Raising a lower bound with cutting planes, one fixed square at a time: the π electrons of formic anhydride with its C2–O3 and O3–C4 bonds stretched to 2.20 Å

Formic anhydride (C₂H₂O₃, SMILES O=COC=O, with its heavy atoms numbered from the left), with its C2–O3 and O3–C4 bonds stretched from 1.36 to 2.20 Å. Bond lengths in Å: O1–C2, C4–O5 1.18. We keep 6 electrons in 5 localized RHF/6-31G orbitals, and freeze the other 32. Filled in the mean field: 1 = π(O1–C2), 2 = π(C4–O5), 3 = p(O3). Empty: 4 = π*(O1–C2), 5 = π*(C4–O5).

Let a_p and b_p remove an up and a down electron from orbital p, and E_pq = a_p†a_q + b_p†b_q. Then H = Σ h_pq E_pq + ½ Σ (pq|rs) (E_pq E_rs − δ_qr E_ps) is defined by these rounded integrals, with h_pq = h_qp and (pq|rs) = (qp|rs) = (rs|pq). Any others are set to zero. That can drop small repulsion integrals. With that and the rounding, this H is only a model of the active space. Energies are in millihartree.
h11 = −1825, h22 = −1825, h33 = −1937, h44 = −1436, h55 = −1436, h13 = −3, h14 = −45, h23 = −3, h25 = 45, h34 = −23, h35 = 23, h45 = 1
(11|11) = 596, (11|22) = 125, (11|33) = 187, (11|44) = 529, (11|55) = 126, (22|22) = 596, (22|33) = 187, (22|44) = 126, (22|55) = 529, (33|33) = 758, (33|44) = 216, (33|55) = 216, (44|44) = 560, (44|55) = 129, (55|55) = 560
(14|14) = 162, (25|25) = 162, (34|34) = 5, (35|35) = 5
(11|13) = −6, (11|14) = 104, (11|25) = 2, (11|34) = −20, (11|35) = −4, (22|14) = −2, (22|23) = −6, (22|25) = −104, (22|34) = 4, (22|35) = 20, (33|13) = −2, (33|14) = −28, (33|23) = −2, (33|25) = 28, (33|34) = 45, (33|35) = −45, (33|45) = −4, (44|14) = −8, (44|25) = 4, (44|34) = −20, (44|35) = −6, (55|14) = −4, (55|25) = 8, (55|34) = 6, (55|35) = 20
(13|14) = −9, (14|25) = −2, (14|35) = 2, (23|25) = 9, (25|34) = 2, (34|35) = −3

E₀ is the lowest energy of this finite-basis H for 6 electrons with total spin 0. ⟨H⟩ is linear in the moments γ_pq = ⟨E_pq⟩ and Γ(pq|rs) = ⟨E_pq E_rs⟩ − δ_qr γ_ps, the spin-free one- and two-electron reduced density matrices (RDMs). As H is real, we can take the state to be real, with γ_pq = γ_qp and Γ(pq|rs) = Γ(rs|pq) = Γ(qp|sr). Minimizing ⟨H⟩ over all values of the moments that meet a chosen set of necessary conditions is a semidefinite program, and gives a lower bound (the variational 2-RDM method, or bootstrap).

Our operators are the excitations E_pq, the triplet excitations M_pq = √6 b_p†a_q, the singlet pairs S_pq = b_q a_p + b_p a_q, the triplet pairs T_pq = √6 a_q a_p, the hole pairs S† and T†, and c_p = √2 a_p and c†. The square roots only clear fractions. Averaging a state over all directions of its spin leaves γ and Γ unchanged, so we always do so, for trial states too. Then γ and Γ determine the averages of our operators' products. Normal ordering gives
⟨E_pq†E_rs⟩ = δ_pr γ_qs + Γ(qp|rs)
⟨M_pq†M_rs⟩ = 3δ_pr γ_qs − Γ(qp|rs) − 2Γ(qs|rp)
⟨S_pq†S_rs⟩ = Γ(pr|qs) + Γ(ps|qr)

The N-representability conditions that we impose are:
- Sum rules, two for the number of electrons and one for the total spin: Σ γ_pp = 6, Σ_r Γ(pq|rr) = 5γ_pq and Σ_r Γ(pr|rq) = −γ_pq.
- Box bounds: 0 ≤ γ_pp ≤ 2, 0 ≤ Γ(pp|qq) ≤ 4, and any other γ is within ±1 and Γ within ±2.
- ⟨A†A⟩ ≥ 0 for each single operator A above.
- The square O†O has ⟨O†O⟩ ≥ 0 for every real combination O of the operators in a chosen basis, so that their moment matrix ⟨A†B⟩ is positive semidefinite. It has a block for each type of operator, and the constant 1 counts as type E. Complete blocks give the P (S, T), Q (S†, T†) and G (E, M) conditions.

This H is small enough to diagonalize, so we do that first. To make a trial state, we take the main kets of the exact lowest state, and optimize and round their amplitudes. This trial state, which we don't normalize, gives an upper bound. In its kets, pq creates the singlet pair a_p†b_q† + a_q†b_p†, and pp creates a_p†b_p†.
ψ = 100|11 22 33⟩ − 19|11 33 55⟩ − 19|22 33 44⟩ + 4|33 44 55⟩ + 3|11 25 33⟩ − 3|14 22 33⟩
Its energy is U ≈ −7289.954, and its correlation energy, counted from its first ket, is 62. The orbitals hold 1.93, 1.93, 2.00, 0.07 and 0.07 electrons. By the gap we mean U minus the lower bound, and by a gain or loss a rise or fall of the lower bound. We also solve with complete blocks beforehand, and use that bound and E₀ to judge our progress and decide when to stop.

We start with these operators in the basis:
Complete blocks: S†, T†
The bound is then −7344.6.

Instead of enlarging the basis, we now add cutting planes: single conditions ⟨O†O⟩ ≥ 0, in which O has up to 4 terms with fixed coefficients. The most violated cut on a few operators is the lowest eigenvector of their moment matrix at the minimizer. We also try 1 − θ times that matrix plus θ times the trial state's, which favours an O that nearly annihilates ψ. The eigenvectors are scaled and rounded to integers.

If the square averages to −v at the minimizer and to s in ψ, then moving the minimizer a fraction v/(v + s) of the way to ψ satisfies the cut. So its gain has the ceiling gap × v/(v + s). At each step we search all the operators, in the basis or not, for small sets that give a violated cut, and shortlist up to ten by cheap estimates that use ψ. We make their cuts for θ = 0, 0.5, 0.8 and 0.95, and discard any that the minimizer satisfies. We try the rest by solving again, and keep the best. Those that we show or work through are picked afterwards: the winner, and a random sample that favours cuts from the same set. Choices are made before rounding, and ties or very near ties are broken arbitrarily. Gains, losses and computed bounds follow from the rounded gaps, so a very small gain or loss shows as zero. Moments, matrix entries, weights and other diagnostics are each rounded from unrounded values, so they can disagree in the last digits, or show as zero when small. Numbers are computed in floating point unless they are called proved. Proved bounds are rounded outwards, and the windows between them come from the printed numbers, as do percentages. By the minimizer we mean the optimal moments, taken near their analytic centre if they aren't unique.

The dual solution is a certificate: it writes ⟨H⟩ as the bound plus nonnegative terms, such as weighted squares. A term's slack is its value in ψ, so the slacks add up to the gap and show where the bound, or ψ, falls short. In a tight certificate, an operator's square can therefore have a large weight only if the operator nearly annihilates ψ. A certificate's split into squares isn't unique, so squares that we quote in different places can come from different splits.

Step 1. The gap is 54.6. We try 14 cuts, and show 6.
Terms with most slack, taking at most one from each block: the square of S11† + S22† + 0.36 S44† + 0.36 S55† + … with weight 53 has 11; 85Γ(44|44) has 6; 85Γ(55|55) has 6.
The minimizer has Γ(14|14) = −0.55 (−0.37 in ψ; coefficient 162 in ⟨H⟩, counting every term with this moment) and Γ(44|44) = 0 (0.07 in ψ). For A = S44 and B = S11,
⟨A†A⟩ = 2Γ(44|44) = 0
⟨A†B⟩ = 2Γ(14|14) = −1.094, ⟨B†B⟩ = 2Γ(11|11) = 3.61
In ψ, these entries are 0.14; −0.7336, 3.853.
θ | O | ⟨O†O⟩ | in ψ | ceiling | gain
0 | 3A + B | −3.0 | 0.71 | 44 | 16.8
0.5 | 4A + B | −5.1 | 0.22 | 52 | 22.0
0.8 | 5A + B | −7.3 | 0.02 | 54 | 22.8
0.8 | 2 M24 + M54 | −2.6 | 0.24 | 50 | 1.0
0.95 | M45 + M54 | −8.9 | 0.41 | 52 | 0.1
0 | 3 S55 + S22 | −3.0 | 0.71 | 44 | 16.8
We keep the square of 5 S44 + S11. To see why S44 and S11 go together, note that S44|22 33 44⟩ = S11|11 22 33⟩. These kets have amplitudes −19 and 100 in ψ, so they cancel in S44 + 0.19 S11. Its square averages to 0.0003 in ψ, against 0.14 for S44 alone.

Step 2. The gap is 31.8. We try 16 cuts, and show 5.
Slack in each block or other part of the certificate, leaving out any that rounds to zero: box bounds 6.3, single operators 7.9, cuts 0.1, S† 14.8, T† 2.7.
Terms with most slack: the square of S22† + 0.35 S55† + 0.24 S35† + 0.19 S25† + … with weight 106 has 10; 89Γ(55|55) has 6.
The minimizer has Γ(25|25) = −0.54 (−0.37 in ψ; coefficient 162 in ⟨H⟩) and Γ(55|55) = 0 (0.07 in ψ). For A = S55 and B = S22,
⟨A†A⟩ = 2Γ(55|55) = 0
⟨A†B⟩ = 2Γ(25|25) = −1.07, ⟨B†B⟩ = 2Γ(22|22) = 3.65
In ψ, these entries are 0.14; −0.7336, 3.853.
θ | O | ⟨O†O⟩ | in ψ | ceiling | gain
0 | 3A + B | −2.8 | 0.71 | 25.4 | 12.6
0.5 | 4A + B | −4.9 | 0.22 | 30 | 20.5
0.8 | 5A + B | −7.1 | 0.02 | 32 | 22.7
0 | M15 − M45 | −1.2 | 0.21 | 27.1 | 0.4
0.8 | 4 M35 − M45 | −1.4 | 0.21 | 27.7 | 0.5
We keep the square of 5 S55 + S22. Note that S55|11 33 55⟩ = S22|11 22 33⟩. These kets have amplitudes −19 and 100 in ψ, so they cancel in S55 + 0.19 S22. Its square averages to 0.0003 in ψ, against 0.14 for S55 alone.

Step 3. The gap is 9.08. We try 10 cuts, and show 4.
Slack by part: cuts 0.1, S† 5.9, T† 3.1.
The minimizer has Γ(44|55) = 0.73 (0.01 in ψ) and Γ(11|55) = 0.77 (0.14 in ψ). For A = E11, B = E22, C = E44 and D = E55,
⟨A†A⟩ = γ11 + Γ(11|11) = 2.51
⟨A†B⟩ = Γ(11|22) = 2.69, ⟨B†B⟩ = γ22 + Γ(22|22) = 2.51
⟨A†C⟩ = Γ(11|44) = 0.01, ⟨B†C⟩ = Γ(22|44) = 0.77, ⟨C†C⟩ = γ44 + Γ(44|44) = 0.55
⟨A†D⟩ = Γ(11|55) = 0.77, ⟨B†D⟩ = Γ(22|55) = 0.01, ⟨C†D⟩ = Γ(44|55) = 0.73, ⟨D†D⟩ = γ55 + Γ(55|55) = 0.55
In ψ, these entries are 3.86; 3.72, 3.86; 0.00, 0.137, 0.14; 0.137, 0.00, 0.006, 0.14.
θ | O | ⟨O†O⟩ | in ψ | ceiling | gain
0 | A − B + C − D | −3.8 | 0 | 9.1 | 0.73
0 | 3 E11 − 3 E22 − 2 E55 | −10 | 1.4 | 8.0 | 0.33
0.95 | M45 + M54 | −5.2 | 0.41 | 8.4 | 0.07
0.95 | 2 S25 + S55 | −4.1 | 0.07 | 8.9 | 0.23
We keep the square of E11 − E22 + E44 − E55. The sum E22 + E55 counts the electrons in π(C4–O5) and π*(C4–O5) together, and that number fluctuates much less than its parts: its variance is 0 in ψ, against 0.14 for E55 alone.

Step 4. The gap is 8.35. We try 12 cuts, and show 3.
Terms with most slack: the square of S34† − S35† − 0.22 S45† − 0.17 S15† + … with weight 40 has 4.2; the square of T12† − 0.88 T13† + 0.88 T23† − 0.43 T15† + … with weight 4.0 has 1.8.
The minimizer has Γ(34|44) = 0.07 (0.00 in ψ; coefficient −40 in ⟨H⟩) and Γ(35|55) = −0.07 (0.00 in ψ; coefficient 40 in ⟨H⟩). For A = M34, B = M35, C = M44 and D = M55,
⟨A†A⟩ = 3γ44 − 2Γ(33|44) − Γ(34|43) = 0.01
⟨A†B⟩ = 3γ45 − 2Γ(33|45) − Γ(34|53) = 0.02, ⟨B†B⟩ = 3γ55 − 2Γ(33|55) − Γ(35|53) = 0.01
⟨A†C⟩ = −3Γ(34|44) = −0.22, ⟨B†C⟩ = −2Γ(34|45) − Γ(35|44) = −0.20, ⟨C†C⟩ = 3γ44 − 3Γ(44|44) = 0.03
⟨A†D⟩ = −Γ(34|55) − 2Γ(35|54) = 0.20, ⟨B†D⟩ = −3Γ(35|55) = 0.22, ⟨C†D⟩ = −Γ(44|55) − 2Γ(45|54) = 0.06, ⟨D†D⟩ = 3γ55 − 3Γ(55|55) = 0.03
In ψ, these entries are 0; 0, 0; 0, 0, 0.005; 0, 0, 0, 0.005.
θ | O | ⟨O†O⟩ | in ψ | ceiling | gain
0 | A + B + C − D | −1.7 | 0.01 | 8.3 | 3.08
0.5 | M34 + M44 − M55 | −0.87 | 0.010 | 8.3 | 1.35
0.8 | M45 + M54 | −10 | 0.4 | 8.0 | 0.14
We keep the square of M34 + M35 + M44 − M55. Since M35 puts an electron into the nearly full p(O3), it nearly annihilates ψ, and its square averages to about 0 there.

Step 5. The gap is 5.27. We try 22 cuts, and show 5.
Slack by part: cuts 0.2, S† 3.2, T† 1.9.
The minimizer has Γ(45|45) = 1.91 (0.00 in ψ; coefficient 0 in ⟨H⟩). For A = M45 and B = M54,
⟨A†A⟩ = 3γ55 − 2Γ(44|55) − Γ(45|54) = 0.13
⟨A†B⟩ = −3Γ(45|45) = −5.74, ⟨B†B⟩ = 3γ44 − 2Γ(44|55) − Γ(45|54) = 0.13
In ψ, these entries are 0.21; 0, 0.21.
θ | O | ⟨O†O⟩ | in ψ | ceiling | gain
0 | A + B | −11 | 0.4 | 5.1 | 0.07
0 | 3 E14 − 3 E25 + E41 − E52 | −5.9 | 0.84 | 4.6 | 0.62
0.8 | 2 M44 − 2 M55 + M14 + M25 | −4.8 | 0.21 | 5.0 | 0.73
0 | M14 − M55 | −0.47 | 0.21 | 3.6 | 0.34
0.5 | S24 − S45 | −0.40 | 0.072 | 4.5 | 0.45
We keep the square of 2 M44 − 2 M55 + M14 + M25.

Step 6. The gap is 4.54. We try 16 cuts, and show 6.
Terms with most slack: the square of T12† − 0.98 T13† + 0.98 T23† − 0.36 T34† + … with weight 5.7 has 1.2; the square of S15† − S24† − 0.84 S12† − 0.79 S33† + … with weight 4.0 has 0.9.
The minimizer has Γ(14|25) = 0.54 (0.00 in ψ; coefficient −4 in ⟨H⟩). For A = E14, B = E25, C = E41 and D = E52,
⟨A†A⟩ = γ44 + Γ(14|41) = 0.083
⟨A†B⟩ = Γ(14|52) = 0.07, ⟨B†B⟩ = γ55 + Γ(25|52) = 0.08
⟨A†C⟩ = Γ(14|14) = −0.38, ⟨B†C⟩ = Γ(14|25) = 0.54, ⟨C†C⟩ = γ11 + Γ(14|41) = 1.92
⟨A†D⟩ = Γ(14|25) = 0.54, ⟨B†D⟩ = Γ(25|25) = −0.38, ⟨C†D⟩ = Γ(14|52) = 0.07, ⟨D†D⟩ = γ22 + Γ(25|52) = 1.92
In ψ, these entries are 0.0733; −0.00334, 0.0733; −0.3668, 0, 1.93; 0, −0.3668, −0.0033, 1.93.
θ | O | ⟨O†O⟩ | in ψ | ceiling | gain
0 | 2A − 2B + C − D | −3.6 | 1.5 | 3.2 | 1.43
0.5 | 3A − 3B + C − D | −7.1 | 0.84 | 4.1 | 1.78
0.8 | 4A − 4B + C − D | −11 | 0.5 | 4.3 | 1.78
0.95 | 5A − 5B + C − D | −14 | 0.4 | 4.4 | 1.64
0.5 | 3 E14 − 2 E25 + E41 | −2.3 | 0.72 | 3.5 | 0.96
0 | 2 E14 − 2 E25 − E52 | −1.7 | 1.1 | 2.76 | 0.93
We keep the square of 4 E14 − 4 E25 + E41 − E52. Note that E25|11 33 55⟩ = E52|11 22 33⟩. These kets have amplitudes −19 and 100 in ψ, so they cancel in E25 + 0.19 E52. Its square averages to 0.0036 in ψ, against 0.073 for E25 alone.

Step 7. The gap is 2.760. We try 5 cuts.
Terms with most slack: the square of S15† + S24† − 0.73 S13† + 0.73 S23† + … with weight 3.8 has 0.5; the square of T34† − T35† − 0.85 T13† − 0.85 T23† + … with weight 1.8 has 0.5; the square of E14 − E25 + 0.25 E41 − 0.25 E52 with weight 4.0 has 0.11.
The minimizer has Γ(44|55) = 0.06 (0.01 in ψ). For A = M44 and B = M55,
⟨A†A⟩ = 3γ44 − 3Γ(44|44) = 0.014
⟨A†B⟩ = −Γ(44|55) − 2Γ(45|54) = −0.063, ⟨B†B⟩ = 3γ55 − 3Γ(55|55) = 0.01
In ψ, these entries are 0.005; 0, 0.005.
θ | O | ⟨O†O⟩ | in ψ | ceiling | gain
0 | A + B | −0.10 | 0.010 | 2.51 | 0.347
0.95 | M11 + M22 | −0.094 | 0.010 | 2.49 | 0.320
0 | M11 − M55 | −0.093 | 0.010 | 2.49 | 0.303
0.95 | M22 − M44 | −0.093 | 0.010 | 2.49 | 0.303
0.5 | M45 + M54 | −11 | 0.4 | 2.66 | 0.074
We keep the square of M44 + M55.

Step 8. The gap is 2.413. We try 10 cuts, and show 7.
Slack by part: cuts 0.42, S† 1.16, T† 0.83.
The minimizer has Γ(14|52) = −0.11 (0.00 in ψ; coefficient −4 in ⟨H⟩). For A = E25, B = E14 and C = E52,
⟨A†A⟩ = γ55 + Γ(25|52) = 0.0769
⟨A†B⟩ = Γ(14|52) = −0.107, ⟨B†B⟩ = γ44 + Γ(14|41) = 0.077
⟨A†C⟩ = Γ(25|25) = −0.369, ⟨B†C⟩ = Γ(14|25) = 0.254, ⟨C†C⟩ = γ22 + Γ(25|52) = 1.93
In ψ, these entries are 0.0733; −0.0033, 0.0733; −0.3668, 0, 1.93.
θ | O | ⟨O†O⟩ | in ψ | ceiling | gain
0 | 8A + 6B + C | −3.5 | 3.1 | 1.28 | 0.186
0.5 | 6A + 3B + C | −1.4 | 0.71 | 1.60 | 0.224
0.8 | 5A + B + C | −0.32 | 0.13 | 1.72 | 0.199
0.95 | 10A + 2C + B | −0.40 | 0.39 | 1.22 | 0.075
0.95 | E14 + E25 | −0.060 | 0.14 | 0.72 | 0.102
0.5 | 15 E14 + 3 E41 − E52 | −3.6 | 2.8 | 1.36 | 0.230
0.95 | M45 + M54 | −11 | 0.4 | 2.33 | 0.055
We keep the square of 15 E14 + 3 E41 − E52. Note that E14|22 33 44⟩ = E41|11 22 33⟩. These kets have amplitudes −19 and 100 in ψ, so they cancel in E14 + 0.19 E41. Its square averages to 0.0036 in ψ, against 0.073 for E14 alone.

Step 9. The gap is 2.183. We try 9 cuts, and show 4.
The minimizer has Γ(45|45) = 1.91 (0.00 in ψ; coefficient 0 in ⟨H⟩). For A = M45 and B = M54,
⟨A†A⟩ = 3γ55 − 2Γ(44|55) − Γ(45|54) = 0.15
⟨A†B⟩ = −3Γ(45|45) = −5.72, ⟨B†B⟩ = 3γ44 − 2Γ(44|55) − Γ(45|54) = 0.16
In ψ, these entries are 0.21; 0, 0.21.
θ | O | ⟨O†O⟩ | in ψ | ceiling | gain
0 | A + B | −11 | 0.4 | 2.11 | 0.053
0 | E45 − E54 | −3.7 | 0.14 | 2.10 | 0.053
0.5 | 2 S25 + S44 | −0.42 | 0.15 | 1.61 | 0.035
0.5 | S44 − S55 | −7.3 | 0.28 | 2.10 | 0.053
We keep the square of M45 + M54.

Step 10. The gap is 2.130. We try 16 cuts, and show 5.
The minimizer has Γ(23|42) = −0.014 (0.000 in ψ; coefficient 0 in ⟨H⟩). For A = M22 and B = M34,
⟨A†A⟩ = 3γ22 − 3Γ(22|22) = 0.0086
⟨A†B⟩ = −Γ(22|34) − 2Γ(23|42) = 0.019, ⟨B†B⟩ = 3γ44 − 2Γ(33|44) − Γ(34|43) = 0.0078
In ψ, these entries are 0.005; 0, 0.
θ | O | ⟨O†O⟩ | in ψ | ceiling | gain
0 | A − B | −0.022 | 0.0050 | 1.74 | 0.024
0.8 | 2B − A | −0.036 | 0.0050 | 1.87 | 0.018
0.95 | 14 M44 + 13 M14 − 2 M24 − 2 M41 | −17 | 0.2 | 2.11 | 0.006
0 | 2 M31 + M22 | −0.025 | 0.0050 | 1.78 | 0.012
0.95 | 21 S55 + 4 S22 | −0.19 | 0.13 | 1.26 | 0.013
We keep the square of M22 − M34. Since M34 puts an electron into the nearly full p(O3), it nearly annihilates ψ, and its square averages to about 0 there.

Step 11. The gap is 2.106. We try 16 cuts, and show 6.
The minimizer has Γ(13|51) = 0.015 (0.000 in ψ; coefficient 0 in ⟨H⟩). For A = M11 and B = M35,
⟨A†A⟩ = 3γ11 − 3Γ(11|11) = 0.011
⟨A†B⟩ = −Γ(11|35) − 2Γ(13|51) = −0.0207, ⟨B†B⟩ = 3γ55 − 2Γ(33|55) − Γ(35|53) = 0.0076
In ψ, these entries are 0.005; 0, 0.
θ | O | ⟨O†O⟩ | in ψ | ceiling | gain
0 | A + B | −0.023 | 0.0050 | 1.73 | 0.024
0.8 | 2B + A | −0.041 | 0.0050 | 1.88 | 0.021
0.95 | 4B + A | −0.033 | 0.0050 | 1.83 | 0.004
0.5 | 33 E35 + E41 | −1.5 | 1.9 | 0.93 | 0.011
0.8 | 7 M44 + 6 M14 − 3 M24 − M41 | −6.4 | 0.13 | 2.06 | 0.018
0 | 2 M44 + M14 − M24 | −0.30 | 0.11 | 1.54 | 0.011
We keep the square of M11 + M35.

Steps 12 to 14, showing only what we keep:
step | gap | θ | O | ⟨O†O⟩ | in ψ | ceiling | gain
12 | 2.082 | 0.5 | 30 E35 + E41 | −2.0 | 1.9 | 1.07 | 0.029
13 | 2.053 | 0.5 | 29 E34 + E52 | −2.4 | 1.9 | 1.15 | 0.053
14 | 2.000 | 0.5 | 21 S55 + 4 S22 | −0.18 | 0.13 | 1.16 | 0.012

With 14 cuts, the bound is −7291.942 and the gap is 1.988. We stop here to keep the program small. These are the cuts' weights in the final certificate, and what each is now worth:
step | gain when added | weight now | loss if removed now
1 | 22.8 | 4.2 | 9.95
2 | 22.7 | 2.1 | 0.010
3 | 0.73 | 15 | 7.00
4 | 3.08 | 4.0 | 4.19
5 | 0.73 | 0.41 | 2.30
6 | 1.78 | 0.11 | 0.354
7 | 0.347 | 5.5 | 0.435
8 | 0.230 | 0.081 | 0.224
9 | 0.053 | 0.0060 | 0.047
10 | 0.024 | 3.2 | 0.063
11 | 0.024 | 3.0 | 0.061
12 | 0.029 | 0.039 | 0.062
13 | 0.053 | 0.037 | 0.052
14 | 0.012 | 0.13 | 0.012
Putting the cuts' terms into the basis instead (24 more operators), so that the solver can choose the coefficients, leaves a gap of 0.568.

Completing every block, which gives all of P, Q and G, would leave a gap of 0.453. Adding the T1 and T2 conditions as well, ⟨O†O + OO†⟩ ≥ 0 for every cubic O, would leave 0.427.

The sum-of-squares certificate for the conditions that we chose, rounded to rational numbers and verified in exact arithmetic, proves E₀ ≥ −7291.943.

With the trial state, we have proved −7291.943 ≤ E₀ ≤ −7289.953, a window of 1.990, or 3.2% of ψ's correlation energy. Our earlier diagonalization gave E₀ ≈ −7290.380, so the lower bound is off by 1.563 and the upper by 0.427.